Slicing a valley into transverse oscillators

(a) A particle in two dimensions has H = −∇² + V with V = 4x⁴ − x/2 + 16x⁴y² (ħ²/2m = 1). E₀ is its lowest energy. Bound E₀ from below by solving for y at fixed x, and from above by a trial state.
(b) As in (a), with V = 4x⁴ − 3x + 16x⁴y².
(c) As in (a), with V = 4x⁴ − 4x + 16x⁴y².

Bounds are rounded outwards (lower ones down, upper ones up). Gaps and percentages come from the rounded numbers as printed.

(a) At fixed x the y oscillator has energy at least 4x². So E₀ is at least the lowest level of a particle on the line, for which now V = 4x⁴ + 4x² − x/2. For real W(x), integrating ‖ψ′ + Wψ‖² by parts gives H = A†A + U, with A = d/dx + W and U = V + W′ − W². As A†A ≥ 0, E₀ ≥ inf U, and a number lies under U if the difference can be written with no negative term.

With W = ax, U = 4x⁴ + (4 − a²)x² − x/2 + a, and inf U is largest near a = 2.28. For W = 2x,
  W′ = 2 and W² = 4x²
  U = 4x⁴ − x/2 + 2
  U − 15/8 = 4x⁴ − x/2 + 1/8 = 4(x² − 1/8)² + (x − 1/4)² ≥ 0
so E₀ ≥ 15/8 > 1.87.

With W = bx + a, U = 4x⁴ + (4 − b²)x² − (2ab + 1/2)x + b − a², and inf U is largest near a = −0.105 and b = 2.39. For W = 7x/3 − 1/12,
  W′ = 7/3 and W² = 49x²/9 − 7x/18 + 1/144
  U = 4x⁴ − 13x²/9 − x/9 + 335/144
  U − 17/8 = 4x⁴ − 13x²/9 − x/9 + 29/144 = 4(x² − 1/5)² + (7/45)(x − 5/14)² + 181/8400 ≥ 0
so E₀ ≥ 17/8 > 2.12.

Upper bound, in the plane. Under ψ², let x and y be independent Gaussians with variances α and β, and means x₀ and 0. The Gaussian has ⟨H⟩ = 1/(4α) + 1/(4β) + 4x₀⁴ + 24x₀²α + 12α² − x₀/2 + β(16x₀⁴ + 96x₀²α + 48α²), and α = 1/6, β = 1/2 and x₀ = 0 give E₀ ≤ 3/2 + 1/2 + 1/3 + 2/3 = 3.

So 2.12 ≤ E₀ ≤ 3.00, a gap of 30% of the zero-point energy (2.90). Numerically (uncertified) E₀ ≈ 2.780. On the same scale the lower bounds 1.87 and 2.12 miss it by 31% and 23%, and the upper by 7.6%. The problem on the line has its level near 2.476, so slicing causes 46% of the best lower bound's miss.

(b) At fixed x the y oscillator has energy at least 4x². So E₀ is at least the lowest level of a particle on the line, for which now V = 4x⁴ + 4x² − 3x.

With W = ax, U = 4x⁴ + (4 − a²)x² − 3x + a, and inf U is largest near a = 1.82. For W = 2x,
  W′ = 2 and W² = 4x²
  U = 4x⁴ − 3x + 2
  U − 5/8 = 4x⁴ − 3x + 11/8 = 4(x − 1/2)²(x + 1/2)² + 2(x − 3/4)² ≥ 0
so E₀ ≥ 5/8 > 0.62.

With W = bx + a, U = 4x⁴ + (4 − b²)x² − (2ab + 3)x + b − a², and inf U is largest near a = −0.607 and b = 2.47. For W = 12x/5 − 3/5,
  W′ = 12/5 and W² = 144x²/25 − 72x/25 + 9/25
  U = 4x⁴ − 44x²/25 − 3x/25 + 51/25
  U − 71/40 = 4x⁴ − 44x²/25 − 3x/25 + 53/200 = 4(x² − 1/4)² + (6/25)(x − 1/4)² ≥ 0
so E₀ ≥ 71/40 > 1.77.

With W = kx² + bx + a, U = (4 − k²)x⁴ − 2bkx³ + (−2ak − b² + 4)x² + (−2ab + 2k − 3)x + b − a², and inf U is largest near a = −0.508, b = 2.33 and k = 0.531. For W = x²/2 + 9x/4 − 1/2,
  W′ = x + 9/4 and W² = x⁴/4 + 9x³/4 + 73x²/16 − 9x/4 + 1/4
  U = 15x⁴/4 − 9x³/4 − 9x²/16 + x/4 + 2
  U − 29/15 = 15x⁴/4 − 9x³/4 − 9x²/16 + x/4 + 1/15 = (15/4)(x² − 3x/10 − 1/8)² + (3/80)(x − 5/12)² + 1/640 ≥ 0
so E₀ ≥ 29/15 > 1.93.

Upper bound, in the plane. The Gaussian has ⟨H⟩ = 1/(4α) + 1/(4β) + 4x₀⁴ + 24x₀²α + 12α² − 3x₀ + β(16x₀⁴ + 96x₀²α + 48α²), and α = 1/6, β = 1/3 and x₀ = 1/6 give E₀ ≤ 3/2 + 3/4 − 17/324 + 145/243 = 679/243 < 2.80.

So 1.93 ≤ E₀ ≤ 2.80, a gap of 23% of the zero-point energy (3.81). Numerically (uncertified) E₀ ≈ 2.519. On the same scale the lower bounds 0.62, 1.77 and 1.93 miss it by 50%, 20% and 15%, and the upper by 7.4%. The problem on the line has its level near 2.203, so slicing causes 54% of the best lower bound's miss.

(c) At fixed x the y oscillator has energy at least 4x². So E₀ is at least the lowest level of a particle on the line, for which now V = 4x⁴ + 4x² − 4x.

With W = ax, U = 4x⁴ + (4 − a²)x² − 4x + a, and inf U is largest near a = 1.66. For W = 2x,
  W′ = 2 and W² = 4x²
  U = 4x⁴ − 4x + 2
  U − 1/10 = 4x⁴ − 4x + 19/10 = 4(x² − 2/5)² + (16/5)(x − 5/8)² + 1/100 ≥ 0
so E₀ ≥ 1/10 = 0.1.

With W = bx + a, U = 4x⁴ + (4 − b²)x² − (2ab + 4)x + b − a², and inf U is largest near a = −0.792 and b = 2.52. For W = 5x/2 − 3/4,
  W′ = 5/2 and W² = 25x²/4 − 15x/4 + 9/16
  U = 4x⁴ − 9x²/4 − x/4 + 31/16
  U − 22/15 = 4x⁴ − 9x²/4 − x/4 + 113/240 = 4(x² − 3/10)² + (3/20)(x − 5/6)² + 1/150 ≥ 0
so E₀ ≥ 22/15 > 1.46.

With W = kx² + bx + a, U = (4 − k²)x⁴ − 2bkx³ + (−2ak − b² + 4)x² + (−2ab + 2k − 4)x + b − a², and inf U is largest near a = −0.673, b = 2.29 and k = 0.684. For W = 2x²/3 + 7x/3 − 2/3,
  W′ = 4x/3 + 7/3 and W² = 4x⁴/9 + 28x³/9 + 41x²/9 − 28x/9 + 4/9
  U = 32x⁴/9 − 28x³/9 − 5x²/9 + 4x/9 + 17/9
  U − 5/3 = 32x⁴/9 − 28x³/9 − 5x²/9 + 4x/9 + 2/9 = (32/9)(x² − 7x/16 − 1/5)² + (8/81)(x − 9/10)² + 283x²/3240 ≥ 0
so E₀ ≥ 5/3 > 1.66.

Upper bound, in the plane. The Gaussian has ⟨H⟩ = 1/(4α) + 1/(4β) + 4x₀⁴ + 24x₀²α + 12α² − 4x₀ + β(16x₀⁴ + 96x₀²α + 48α²), and α = 1/6, β = 1/3 and x₀ = 1/6 give E₀ ≤ 3/2 + 3/4 − 71/324 + 145/243 = 1277/486 < 2.63.

So 1.66 ≤ E₀ ≤ 2.63, a gap of 23% of the zero-point energy (4.20). Numerically (uncertified) E₀ ≈ 2.312. On the same scale the lower bounds 0.10, 1.46 and 1.66 miss it by 53%, 20% and 16%, and the upper by 7.6%. The problem on the line has its level near 1.988, so slicing causes 50% of the best lower bound's miss.